H₄³⁺ as an irregular planar cluster: a two-sided bound from Temple's inequality, with the next level bounded by Sturmians

An electron moves around these fixed nuclei, with positions (x, y, z) in bohr:
  1: charge 1 at (0, −0.4, 0)
  2: charge 1 at (1.1, 0, 0)
  3: charge 1 at (−0.4, 0.7, 0)
  4: charge 1 at (−0.8, −0.3, 0)
E is the ground-state energy. In atomic units, without the constant repulsion between the nuclei, H = −∇²/2 + V, where V is the sum over the nuclei of −(charge)/(distance from the nucleus). Write Δ for ∇².
A variational calculation with many Gaussians gives E ≈ −3.2290 (computed). It guides the search, but the proof does not rely on it. The task is to bound E from both sides, without a basis set. Proved bounds are rounded outwards at each step, and the window comes from the printed bounds.

Let E₁ be the next level among states that are even in z, as the lowest one is. On these states (H − E)(H − E₁) ≥ 0, as no level lies between. For a trial state with mean ⟨H⟩ < E₁ and variance σ² = ⟨H²⟩ − ⟨H⟩², that gives
  ⟨H⟩ − σ²/(E₁ − ⟨H⟩) ≤ E ≤ ⟨H⟩ (Temple's inequality).
E₁ may be replaced by a proved lower bound that is still above ⟨H⟩, but not by a variational estimate, which is too high. So first bound E₁ from below.

Let T = (k² − ∇²)/2. By the Birman–Schwinger principle, H has as many levels below −k²/2 as −kT⁻¹V has eigenvalues above k. For one nucleus of charge Z, that operator's eigenvalues are Z/n, and its eigenfunctions are the Sturmians of shell n, which are hydrogen-like orbitals that all have the exponent k. Keep the shells n ≤ N on each nucleus, and raise its other eigenvalues to Z/(N + 1). In the inner product ⟨f|T|g⟩, that gives
  −kT⁻¹V ≤ C + F,
where the number C is the sum of Z/(N + 1) over the nuclei, and F is the sum of Z(1/n − 1/(N + 1)) times the projection on each shell that is kept. F has finite rank, so its eigenvalues are those of a small matrix of the Sturmians' overlaps. These are polynomials times exponentials, such as (1 + kR) exp(−kR) for two 1s Sturmians a distance R apart. If C plus F's second largest eigenvalue on these states is at most k, then E₁ ≥ −k²/2. Here are the smallest such k, rounded up, as shells are added:
  N | size of the matrix | C | k | F's two largest eigenvalues | −k²/2, rounded down
  1 | 4 | 2.000 | 2.49 | 0.825, 0.488 | −3.11
  2 | 16 | 1.333 | 2.11 | 1.441, 0.772 | −2.23
  3 | 40 | 1.000 | 2.03 | 1.790, 1.030 | −2.07
At k = 2.03, the condition was verified in interval arithmetic, which proves E₁ ≥ −2.07.

Terms that are alike share a coefficient, and are written as sums:
  Σ is over all the nuclei
  Σ_A is over nucleus 1
  Σ_B is over nucleus 2
  Σ_C is over nucleus 3
  Σ_D is over nucleus 4
  Σ_K is over the pair (1, 4), 0.81 apart
  Σ_L is over the pair (3, 4), 1.1 apart
  Σ_M is over the pair (1, 2), 1.2 apart
  Σ_N is over the pair (1, 3), 1.2 apart
  Σ_T is over the triple (1, 3, 4)
  Σ_U is over the triple (1, 2, 3)
Inside a sum, a, b and d are the electron's distances from the first, second and third nucleus. So |∇a| = 1 and Δa = 2/a, and c = ∇a·∇b is the cosine of the angle between the directions to the two nuclei. Also r² = x² + y² + z².

Now take ψ = P, with P a combination of Slater-like functions, so that Hψ = VP − ΔP/2. The variance is the mean square of Hψ/ψ − ⟨H⟩, the deviation of the local energy. The tables of regions show where that is large, but do not steer the search. Each round scans a fixed list of functions, with exponents and constants sized from the variational calculation, skipping any that are nearly combinations of those in use. Of the candidates that do not raise ⟨H⟩ too far, it keeps the one that gives the least σ². The others shown are sampled afterwards, favouring a low σ² or ⟨H⟩ but leaving out near-ties with the one kept. These rounds are only computed, and the last state is then treated rigorously.

Using the computed E, draw an exponent at random near 0.9√(−2E), and round it. Start with equal orbitals on all the nuclei, P = Σ(exp(−2.2a)).
Then ⟨H⟩ ≈ −3.08 and σ² ≈ 2.1. Temple's correction is about 2.1/1.0 ≈ 2.1.

Round 1. The variance comes from these regions:
  region | probability | share of σ² | mean deviation there
  within 0.3 of nucleus 1 | 4% | 13% | 1.1
  within 0.3 of nucleus 2 | 2% | 31% | 4
  within 0.3 of nucleus 3 | 3% | 22% | 2.5
  within 0.3 of nucleus 4 | 4% | 17% | 1.7
  elsewhere | 87% | 17% | −0.3
Some of the candidates have these Laplacians:
  f = exp(−4√(2 + r²)), Δf = (16r²/(2 + r²) + 4r²/((2 + r²)√(2 + r²)) − 12/√(2 + r²)) exp(−4√(2 + r²)).
  f = exp(−2.2√(0.5 + r²)), Δf = (4.84r²/(0.5 + r²) + 2.2r²/((0.5 + r²)√(0.5 + r²)) − 6.6/√(0.5 + r²)) exp(−2.2√(0.5 + r²)).
  f = Σ_K(ab exp(−1.1a − 1.1b)), Δf = Σ_K((2a/b + 2b/a − 2.2a(2 + c) − 2.2b(2 + c) + 2c + 2.42ab(1 + c)) exp(−1.1a − 1.1b)).
  f = Σ_K(ab exp(−2a − 2b)), Δf = Σ_K((2a/b + 2b/a − 8a − 8b + 2c + 8ab − 4ac − 4bc + 8abc) exp(−2a − 2b)).
  f = Σ_M(exp(−1.1a − 1.1b)), Δf = Σ_M((−2.2/a − 2.2/b + 2.42(1 + c)) exp(−1.1a − 1.1b)).
With the coefficients that minimize σ² for each of the 90 candidates, the results include:
  function | its coefficient | ⟨H⟩ | σ²
  exp(−4√(2 + r²)) | 390 | −3.181 | 0.274
  exp(−2.2√(0.5 + r²)) | 6.8 | −3.196 | 0.195
  Σ_K(ab exp(−1.1a − 1.1b)) | 2.4 | −2.971 | 0.751
  Σ_T(exp(−0.74a − 0.74b − 0.74d)) | 14 | −3.190 | 0.124
  Σ_K(ab exp(−2a − 2b)) | 7.6 | −3.150 | 0.901
  Σ_M(exp(−1.1a − 1.1b)) | 12 | −2.893 | 0.730
Keep Σ_T(exp(−0.74a − 0.74b − 0.74d)). Rounded, P = Σ(exp(−2.2a)) + 14 Σ_T(exp(−0.74a − 0.74b − 0.74d)).
Then ⟨H⟩ ≈ −3.19 and σ² ≈ 0.12. Temple's correction is about 0.12/1.1 ≈ 0.11.

Round 2. The variance comes from these regions:
  region | probability | share of σ² | mean deviation there
  within 0.3 of nucleus 1 | 4% | 4% | −0.19
  within 0.3 of nucleus 2 | under 0.5% | 9% | 0.6
  within 0.3 of nucleus 3 | 3% | 5% | 0.34
  within 0.3 of nucleus 4 | 4% | 3% | 0.20
  elsewhere | 89% | 79% | −0.01
Some of the candidates have these Laplacians:
  f = Σ_N(a exp(−2.2b)), Δf = Σ_N((2/a − 4.4a/b + 4.84a − 4.4c) exp(−2.2b)).
  f = Σ_A(exp(−4a)), Δf = Σ_A((16 − 8/a) exp(−4a)).
With the coefficients that minimize σ² for each of the 89 candidates, the results include:
  function | its coefficient | ⟨H⟩ | σ²
  Σ_U(exp(−0.74a − 0.74b − 0.74d)) | 7.3 | −3.218 | 0.0453
  Σ_M(exp(−1.1a − 1.1b)) | 5.1 | −3.221 | 0.0536
  Σ_N(a exp(−2.2b)) | no gain (meaning under about 1%)
  Σ_A(exp(−4a)) | no gain
  Σ_T(abd exp(−0.74a − 0.74b − 0.74d)) | 0.27 | −3.192 | 0.120
Keep Σ_U(exp(−0.74a − 0.74b − 0.74d)). Rounded, P = Σ(exp(−2.2a)) + 10 Σ_T(exp(−0.74a − 0.74b − 0.74d)) + 7 Σ_U(exp(−0.74a − 0.74b − 0.74d)).
Then ⟨H⟩ ≈ −3.218 and σ² ≈ 0.045. Temple's correction is about 0.045/1.1 ≈ 0.041.

Round 3. The variance comes from these regions:
  region | probability | share of σ² | mean deviation there
  within 0.3 of nucleus 1 | 4% | 8% | −0.22
  within 0.3 of nucleus 2 | 1% | 19% | 0.6
  within 0.3 of nucleus 3 | 2% | 9% | 0.29
  within 0.3 of nucleus 4 | 3% | 5% | −0.23
  elsewhere | 90% | 59% | within ±0.005
Some of the candidates have these Laplacians:
  f = Σ_B(a exp(−2.2a)), Δf = Σ_B((2/a − 8.8 + 4.84a) exp(−2.2a)).
  f = Σ_M(exp(−2.2a)/(2 + b)), Δf = Σ_M((−4.4/(a(2 + b)) + 4.84/(2 + b) − 2/(b(2 + b)²) + 4.4c/(2 + b)² + 2/(2 + b)³) exp(−2.2a)).
  f = Σ_B(exp(−2.2a)/(2 + a)), Δf = Σ_B((−4.4/(a(2 + a)) + 4.84/(2 + a) − 2/(a(2 + a)²) + 4.4/(2 + a)² + 2/(2 + a)³) exp(−2.2a)).
  f = Σ_K((b² − a²) exp(−4b)), Δf = Σ_K((8a²/b − 24b − 16a² + 16ac + 16b²) exp(−4b)).
  f = y exp(−4√(2 + r²)), Δf = (16r²y/(2 + r²) + 4r²y/((2 + r²)√(2 + r²)) − 20y/√(2 + r²)) exp(−4√(2 + r²)).
  f = Σ_A(a exp(−6a)), Δf = Σ_A((2/a − 24 + 36a) exp(−6a)).
With the coefficients that minimize σ² for each of the 88 candidates, the results include:
  function | its coefficient | ⟨H⟩ | σ²
  Σ_B(a exp(−2.2a)) | 0.50 | −3.217 | 0.0388
  Σ_M(exp(−2.2a)/(2 + b)) | 1.2 | −3.221 | 0.0393
  Σ_B(exp(−2.2a)/(2 + a)) | −0.76 | −3.219 | 0.0336
  Σ_K((b² − a²) exp(−4b)) | −0.18 | −3.218 | 0.0431
  y exp(−4√(2 + r²)) | −150 | −3.224 | 0.0361
  Σ_A(a exp(−6a)) | no gain
Keep Σ_B(exp(−2.2a)/(2 + a)). Rounded, P = Σ(exp(−2.2a)) + 8 Σ_T(exp(−0.74a − 0.74b − 0.74d)) + 6 Σ_U(exp(−0.74a − 0.74b − 0.74d)) − 0.8 Σ_B(exp(−2.2a)/(2 + a)).
Then ⟨H⟩ ≈ −3.219 and σ² ≈ 0.034. Temple's correction is about 0.034/1.1 ≈ 0.031.

Round 4. The variance comes from these regions:
  region | probability | share of σ² | mean deviation there
  within 0.3 of nucleus 1 | 4% | 6% | −0.12
  within 0.3 of nucleus 2 | 1% | under 0.5% | −0.03
  within 0.3 of nucleus 3 | 2% | 26% | 0.4
  within 0.3 of nucleus 4 | 3% | 2% | −0.14
  in between | 90% | 65% | within ±0.005
  over 2 from every nucleus | under 0.5% | 1% | 0.23
Some of the candidates have these Laplacians:
  f = Σ_L(exp(−3a − 3b)), Δf = Σ_L((−6/a − 6/b + 18 + 18c) exp(−3a − 3b)).
  f = Σ_L(exp(−2.2a)/(1 + b)), Δf = Σ_L((−4.4/(a(1 + b)) + 4.84/(1 + b) − 2/(b(1 + b)²) + 4.4c/(1 + b)² + 2/(1 + b)³) exp(−2.2a)).
  f = Σ_N(exp(−2a − 2b)), Δf = Σ_N((−4/a − 4/b + 8 + 8c) exp(−2a − 2b)).
With the coefficients that minimize σ² for each of the 87 candidates, the results include:
  function | its coefficient | ⟨H⟩ | σ²
  y exp(−4√(2 + r²)) | −120 | −3.2254 | 0.0251
  Σ_L(exp(−3a − 3b)) | −3.0 | −3.2209 | 0.0271
  Σ_L(exp(−2.2a)/(1 + b)) | −0.83 | −3.2236 | 0.0216
  Σ_N(exp(−2a − 2b)) | −2.7 | −3.2214 | 0.0189
Keep Σ_N(exp(−2a − 2b)). Rounded, P = Σ(exp(−2.2a)) + 8 Σ_T(exp(−0.74a − 0.74b − 0.74d)) + 6 Σ_U(exp(−0.74a − 0.74b − 0.74d)) − 0.9 Σ_B(exp(−2.2a)/(2 + a)) − 2.7 Σ_N(exp(−2a − 2b)).
Then ⟨H⟩ ≈ −3.221 and σ² ≈ 0.019. Temple's correction is about 0.019/1.2 ≈ 0.016.

Round 5. The variance comes from these regions:
  region | probability | share of σ² | mean deviation there
  within 0.3 of nucleus 1 | 4% | 22% | −0.32
  within 0.3 of nucleus 2 | 1% | 2% | −0.11
  within 0.3 of nucleus 3 | 2% | 6% | 0.17
  within 0.3 of nucleus 4 | 3% | 3% | −0.03
  in between | 90% | 66% | 0.01
  over 2 from every nucleus | under 0.5% | 1% | 0.24
Some of the candidates have these Laplacians:
  f = Σ_K(exp(−1.1a − 2.2b)), Δf = Σ_K((−2.2/a − 4.4/b + 1.21(5 + 4c)) exp(−1.1a − 2.2b)).
  f = Σ_L(exp(−1.1a − 1.1b)), Δf = Σ_L((−2.2/a − 2.2/b + 2.42(1 + c)) exp(−1.1a − 1.1b)).
  f = Σ_N(exp(−1.76a − 0.44b)), Δf = Σ_N((−3.52/a − 0.88/b + 0.1936(17 + 8c)) exp(−1.76a − 0.44b)).
  f = Σ_C(exp(−6a)), Δf = Σ_C((36 − 12/a) exp(−6a)).
  f = Σ_M((b² − a²) exp(−4b)), Δf = Σ_M((8a²/b − 24b − 16a² + 16ac + 16b²) exp(−4b)).
With the coefficients that minimize σ² for each of the 86 candidates, the results include:
  function | its coefficient | ⟨H⟩ | σ²
  Σ_K(exp(−1.1a − 2.2b)) | no gain
  y exp(−4√(2 + r²)) | −95 | −3.2260 | 0.0132
  Σ_L(exp(−1.1a − 1.1b)) | −1.6 | −3.2259 | 0.00979
  Σ_N(exp(−1.76a − 0.44b)) | 0.83 | −3.2248 | 0.0108
  Σ_C(exp(−6a)) | −0.067 | −3.2216 | 0.0173
  Σ_M((b² − a²) exp(−4b)) | no gain
Keep Σ_L(exp(−1.1a − 1.1b)). Rounded, P = Σ(exp(−2.2a)) + 9 Σ_T(exp(−0.74a − 0.74b − 0.74d)) + 4.7 Σ_U(exp(−0.74a − 0.74b − 0.74d)) − 0.9 Σ_B(exp(−2.2a)/(2 + a)) − 3 Σ_N(exp(−2a − 2b)) − 1.6 Σ_L(exp(−1.1a − 1.1b)).
Then ⟨H⟩ ≈ −3.2259 and σ² ≈ 0.010. Temple's correction is about 0.010/1.2 ≈ 0.0083.

Round 6. The variance comes from these regions:
  region | probability | share of σ² | mean deviation there
  within 0.3 of nucleus 1 | 4% | 6% | −0.09
  within 0.3 of nucleus 2 | 1% | 2% | −0.08
  within 0.3 of nucleus 3 | 2% | 5% | −0.03
  within 0.3 of nucleus 4 | 3% | 3% | −0.02
  in between | 90% | 81% | 0.01
  over 2 from every nucleus | under 0.5% | 3% | 0.24
Some of the candidates have these Laplacians:
  f = Σ_M(a exp(−2.2b)), Δf = Σ_M((2/a − 4.4a/b + 4.84a − 4.4c) exp(−2.2b)).
  f = Σ_N((a − b)² exp(−1.1a − 1.1b)), Δf = Σ_N((4(a − b)/a − 2.2(a − b)²/a − 4(a − b)/b − 2.2(a − b)²/b + 4(1 − c) + 2.42(1 + c)(a − b)²) exp(−1.1a − 1.1b)).
  f = Σ_N((b − a) exp(−2.2b)), Δf = Σ_N((−2/a + 2/b − 8.8 + 4.4a/b − 4.84a + 4.84b + 4.4c) exp(−2.2b)).
  f = Σ_D(exp(−6a)), Δf = Σ_D((36 − 12/a) exp(−6a)).
With the coefficients that minimize σ² for each of the 85 candidates, the results include:
  function | its coefficient | ⟨H⟩ | σ²
  Σ_M(a exp(−2.2b)) | −0.20 | −3.2267 | 0.00800
  Σ_N((a − b)² exp(−1.1a − 1.1b)) | 0.16 | −3.2259 | 0.00934
  y exp(−4√(2 + r²)) | −65 | −3.2274 | 0.00674
  Σ_N((b − a) exp(−2.2b)) | 0.036 | −3.2259 | 0.00958
  Σ_D(exp(−6a)) | −0.024 | −3.2259 | 0.00954
Keep y exp(−4√(2 + r²)). Rounded, P = Σ(exp(−2.2a)) + 8.6 Σ_T(exp(−0.74a − 0.74b − 0.74d)) + 5 Σ_U(exp(−0.74a − 0.74b − 0.74d)) − 0.9 Σ_B(exp(−2.2a)/(2 + a)) − 3 Σ_N(exp(−2a − 2b)) − 1.4 Σ_L(exp(−1.1a − 1.1b)) − 70y exp(−4√(2 + r²)).
Then ⟨H⟩ ≈ −3.2275 and σ² ≈ 0.0069. Temple's correction is about 0.0069/1.2 ≈ 0.0058.
One more round still finds a gain, but only six rounds were planned, so stop here.

For the last state kept, integration with interval arithmetic on boxes, with separate bounds at the nuclei and far away, gives −3.22803 ≤ ⟨H⟩ ≤ −3.22704 and σ² ≤ 0.00698. Temple's correction is at most 0.00698/1.15 ≤ 0.00607, which proves −3.23410 ≤ E ≤ −3.22704, a window of 0.0071.